A bound from hypervirial identities for a quadratic-plus-quartic potential in three dimensions

(a) A particle in three dimensions has H = −∇² + V with V = r⁴/2 + r²/2 (ħ²/2m = 1). E₀ is its lowest energy with angular momentum ℓ = 1. Bound E₀ from below using only the relations between the moments of an eigenstate.
(b) As in (a), with V = r⁴ + r²/2.
(c) As in (a), with V = 9r⁴ + r²/2.

Bounds are rounded outwards (lower ones down, upper ones up). Gaps and percentages come from the rounded numbers as printed.

(a) Writing ψ = rYf(r), with Y a spherical harmonic, makes f a radial function in 5 dimensions, with ∇²f = f″ + 4f′/r and weight r⁴.

In an eigenstate the commutator of H with rⁿ⁺¹ d/dr averages to zero. Eliminating f′² by the equation of motion leaves E⟨rⁿ⟩ = ⟨rⁿV + rⁿ⁺¹V′/(2n + 2)⟩ − (n(n − 3)(n + 3)/(4(n + 1)))⟨rⁿ⁻²⟩. A combination of these reads E⟨w⟩ = ⟨wU⟩, and if its weight w(r) is positive then E ≥ inf U.

Here
  n = 2: E⟨r²⟩ = ⟨5r⁶/6 + 2r⁴/3 + 5/6⟩
The weight w = r² gives wU = 5r⁶/6 + 2r⁴/3 + 5/6, and
  r²(U − 2) = 5r⁶/6 + 2r⁴/3 − 2r² + 5/6 = (r² − 2/3)²(5r²/6 + 16/9) + 7/162 ≥ 0
so E₀ ≥ 2.

Add
  n = 4: E⟨r⁴⟩ = ⟨7r⁸/10 + 3r⁶/5 − 7r²/5⟩
  n = 6: E⟨r⁶⟩ = ⟨9r¹⁰/14 + 4r⁸/7 − 81r⁴/14⟩
The weight w = r⁶ − 5r⁴ + 8r² = r²(r² − 5/2)² + 7r²/4 gives wU = 9r¹⁰/14 − 41r⁸/14 + 11r⁶/3 − 19r⁴/42 + 7r² + 20/3, and
  r²(r⁴ − 5r² + 8)(U − 41/12) = 9r¹⁰/14 − 41r⁸/14 + r⁶/4 + 1397r⁴/84 − 61r²/3 + 20/3 = (r² − 2/3)²[(r² − 3)²(9r²/14 + 11/14) + (r² − 2)² + 11r²/84 + 3/4] + 2(r² − 5/6)² + r²/189 + 1/42 ≥ 0
so E₀ ≥ 41/12 > 3.416.

Upper bound. The mean energy of any trial state is at least E₀. The state f = e^(−ar²/2) has ⟨rⁿ⁺²⟩/⟨rⁿ⟩ = (n + 5)/(2a), and kinetic energy 5a/2. So ⟨H⟩ = 5a/2 + 35/(8a²) + 5/(4a), which has a minimum near a = 1.63, and a = 5/3 gives E₀ ≤ 25/6 + 63/40 + 3/4 = 779/120 < 6.492.

So 3.416 ≤ E₀ ≤ 6.492, a gap of 48% of the height above the bottom of the well. Numerically (uncertified) E₀ ≈ 6.4508. On the same scale the lower bounds 2.000 and 3.416 miss it by 69% and 47%, and the upper by 0.64%.

(b) Here
  n = 2: E⟨r²⟩ = ⟨5r⁶/3 + 2r⁴/3 + 5/6⟩
The weight w = r² gives wU = 5r⁶/3 + 2r⁴/3 + 5/6, and
  r²(U − 9/4) = 5r⁶/3 + 2r⁴/3 − 9r²/4 + 5/6 = (r² − 1/2)²(5r²/3 + 2) + (1/3)(r² − 1)² ≥ 0
so E₀ ≥ 9/4 = 2.25.

Add
  n = 4: E⟨r⁴⟩ = ⟨7r⁸/5 + 3r⁶/5 − 7r²/5⟩
  n = 6: E⟨r⁶⟩ = ⟨9r¹⁰/7 + 4r⁸/7 − 81r⁴/14⟩
The weight w = r⁶ − 4r⁴ + 5r² = r²(r² − 2)² + r² gives wU = 9r¹⁰/7 − 176r⁸/35 + 89r⁶/15 − 103r⁴/42 + 28r²/5 + 25/6, and
  r²(r⁴ − 4r² + 5)(U − 4) = 9r¹⁰/7 − 176r⁸/35 + 29r⁶/15 + 569r⁴/42 − 72r²/5 + 25/6 = (r² − 3/5)²[(9/7)r²(r² − 2)² + (58/35)(r² − 5/2)² + 226r²/525 + 25/21] + 271r²/625 + 1/105 ≥ 0
so E₀ ≥ 4.

Upper bound. The state f = e^(−ar²/2) has ⟨rⁿ⁺²⟩/⟨rⁿ⟩ = (n + 5)/(2a), and kinetic energy 5a/2. So ⟨H⟩ = 5a/2 + 35/(4a²) + 5/(4a), which has a minimum near a = 2.00, and a = 2 gives E₀ ≤ 5 + 35/16 + 5/8 = 125/16 < 7.813.

So 4.000 ≤ E₀ ≤ 7.813, a gap of 49% of the height above the bottom of the well. Numerically (uncertified) E₀ ≈ 7.7592. On the same scale the lower bounds 2.250 and 4.000 miss it by 71% and 48%, and the upper by 0.69%.

(c) Here
  n = 2: E⟨r²⟩ = ⟨15r⁶ + 2r⁴/3 + 5/6⟩
The weight w = r² gives wU = 15r⁶ + 2r⁴/3 + 5/6, and
  r²(U − 21/5) = 15r⁶ + 2r⁴/3 − 21r²/5 + 5/6 = 15r²(r² − 1/3)² + (32/3)(r² − 11/40)² + 2/75 ≥ 0
so E₀ ≥ 21/5 = 4.2.

Add
  n = 4: E⟨r⁴⟩ = ⟨63r⁸/5 + 3r⁶/5 − 7r²/5⟩
  n = 6: E⟨r⁶⟩ = ⟨81r¹⁰/7 + 4r⁸/7 − 81r⁴/14⟩
The weight w = r⁶ − 7r⁴/4 + r² = r²(r² − 1)² + r⁴/4 gives wU = 81r¹⁰/7 − 3007r⁸/140 + 279r⁶/20 − 215r⁴/42 + 49r²/20 + 5/6, and
  r²(4r⁴ − 7r² + 4)(U − 39/5) = 324r¹⁰/7 − 3007r⁸/35 + 123r⁶/5 + 3583r⁴/105 − 107r²/5 + 10/3 = (r² − 1/3)²[(r² − 1)²(324r²/7 + 193/35) + 32(r² − 5/6)² + 29r²/35 + 101/483] + (5776/7245)(r² − 61/114)² ≥ 0
so E₀ ≥ 39/5 = 7.8.

Upper bound. The state f = e^(−ar²/2) has ⟨rⁿ⁺²⟩/⟨rⁿ⟩ = (n + 5)/(2a), and kinetic energy 5a/2. So ⟨H⟩ = 5a/2 + 315/(4a²) + 5/(4a), which has a minimum near a = 4.02, and a = 4 gives E₀ ≤ 10 + 315/64 + 5/16 = 975/64 < 15.24.

So 7.80 ≤ E₀ ≤ 15.24, a gap of 49% of the height above the bottom of the well. Numerically (uncertified) E₀ ≈ 15.105. On the same scale the lower bounds 4.20 and 7.80 miss it by 72% and 48%, and the upper by 0.89%.